Free energy of the spin-½ Heisenberg antiferromagnet on the hyperkagome lattice at T = 5

The infinite hyperkagome lattice has sites A to F in each cell (x,y,z). The bonds are A–B(1,0,0), A–C, A–D, A–F(0,0,−1), B–C, B–E, B–F(−1,0,−1), C–D, C–E, D–E(0,−1,0), D–F, E–F(0,1,0) and their translates, where a bare letter means cell 0. Each site has Pauli matrices σ = (X, Y, Z), and H is the sum of σᵢ·σⱼ over bonds. Bound f = −T ln tr e^(−H/T) per site.

Bounds are rounded outwards (lower ones down, upper ones up). Gaps and their scale Δ come from the printed numbers, and Δ is rounded up.

Cover the lattice with copies of a tile of N sites. The product of their Gibbs states gives Nf ≤ −T ln tr e^(−H_tile/T) + ⟨cut bonds⟩ (Gibbs–Bogoliubov). For a lower bound, put bonds related by H's symmetries in one class, and divide each coupling in the tile by the share of its class that the tiles keep. H is then the mean of that tiling's symmetric images, and as f is concave in H, Nf is at least the scaled tile's free energy.

The tile 1 = A, 2 = B, 3 = C, 4 = D, 5 = E, 6 = F has these levels.
total spin 0: the characteristic polynomial has the factor E³ + 7E² − 5E − 43, and the levels are −9, −6.806, −5, −2.612, 2.419
total spin 1: −7.515, −7, −5, −4.445, −2.009, −1, −0.296, 2.129, 4.136
total spin 2: the characteristic polynomial has the factor E⁴ − 6E³ − 12E² + 70E + 43, and the levels are −3.214, −0.575, 1, 4.052, 5.737
total spin 3: 7
With them unrounded, the trace is e^(9/5) + 3e^(1.50) + 3e^(7/5) + e^(1.36) + 4e^(1) + … ≈ 95.43, and the cut bonds average zero, so f ≤ −3.7986. Scaling 1–3, 2–3, 1–4, 3–4, 2–5, 3–5, 4–6 by 12/7 makes the trace e^(3.09) + 3e^(2.58) + 3e^(12/5) + e^(2.33) + 4e^(12/7) + … ≈ 186.56, so f ≥ −4.3573.

These are the bounds from the most compact tiles found, with times that leave out that search.
N | bonds kept | f ≥ | f ≤ | time
6 | 7 of 12 | −4.3573 | −3.7986 | 0.03 s
12 | 16 of 24 | −4.2450 | −3.8388 | 2 s

Now order the sites by z, then y, then x, then letter. Give each a shield, a few earlier sites, and let h be its bonds to earlier sites. By strong subadditivity, f is at least the mean over sites of ⟨h⟩ − T[S(site and shield) − S(shield)]. Each term alone is at least −T ln λmax(R), where R is e^(−h/T) traced over the site.
A has the earlier neighbour F(0,0,−1), and R = 2.139. Its shield then grows by E(0,−1,0), A(−1,0,0), F(−1,0,−1), E(1,−1,0).
B has the earlier neighbours A(−1,0,0), F(−1,0,−1), and R has eigenvalues 2.000, 2.377 (×3). Its shield then grows by A, E(0,−1,0), F(0,1,−1).
C has the earlier neighbours B, A, and R has eigenvalues 2.000, 2.377 (×3). Its shield then grows by E(0,−1,0), F(0,1,−1), F(−1,1,−1).
D has the earlier neighbours C, A, E(0,−1,0), and R has eigenvalues 2.139 (×4), 2.725 (×4). Its shield then grows by F(−1,0,0), F(−1,−1,0).
E has the earlier neighbours C, B, and R has eigenvalues 2.000, 2.377 (×3). Its shield then grows by F(0,1,−1), F(−1,1,−1), E(−1,0,0).
F has the earlier neighbours D, E(0,−1,0), and R has eigenvalues 2.000, 2.377 (×3). Its shield then grows by F(−1,0,0), F(−1,−1,0), E(1,−1,0).
So −(5/6) ln(2.139 × 2.377 × 2.377 × 2.725 × 2.377 × 2.377) gives f ≥ −4.36. The Markov entropy decomposition instead minimizes that mean over density matrices that agree wherever their images under H's symmetries overlap, with shields grown to k sites. Its gap to the best tiling's f ≤ −3.8388 is given relative to Δ = 0.565, the most that the best lower bound lets f lie below −T ln 2.
k | unknown averages | f ≥ | gap/Δ | time
1 | 7 | −4.0672 | 40% | 0.3 s
2 | 8 | −4.0659 | 40% | 0.2 s
3 | 35 | −4.0311 | 34% | 0.5 s
4 | 128 | −4.0305 | 34% | 2 s
5 | 537 | −4.0305 | 34% | 8 s

These are some uncertified averages in the density matrices that attain those bounds, with a dash where none of them holds the sites.
average | k = 1 | k = 2 | k = 5
⟨XX⟩ on A, B(1,0,0) | −0.186 | −0.186 | −0.178
⟨ZZ⟩ on A, E(0,−1,0) | 0.102 | 0.023 | 0.026
⟨ZZ⟩ on F(0,0,−1), E(0,−1,0) | – | −0.085 | −0.004
⟨ZZ⟩ on B, A | 0.269 | 0.302 | 0.026

For comparison, the high-temperature series −T ln 2 − 3T⁻¹ + (17/2)T⁻³ is no bound. It is set beside the bounds on f here.
T | k = 4 ≥ | tiles ≤ | series
20 | −14.013 | −13.962 | −14.012
10 | −7.227 | −7.128 | −7.223
5 | −4.031 | −3.838 | −3.998
5/2 | −2.714 | −2.369 | −2.389
5/4 | −2.283 | −1.782 | 1.086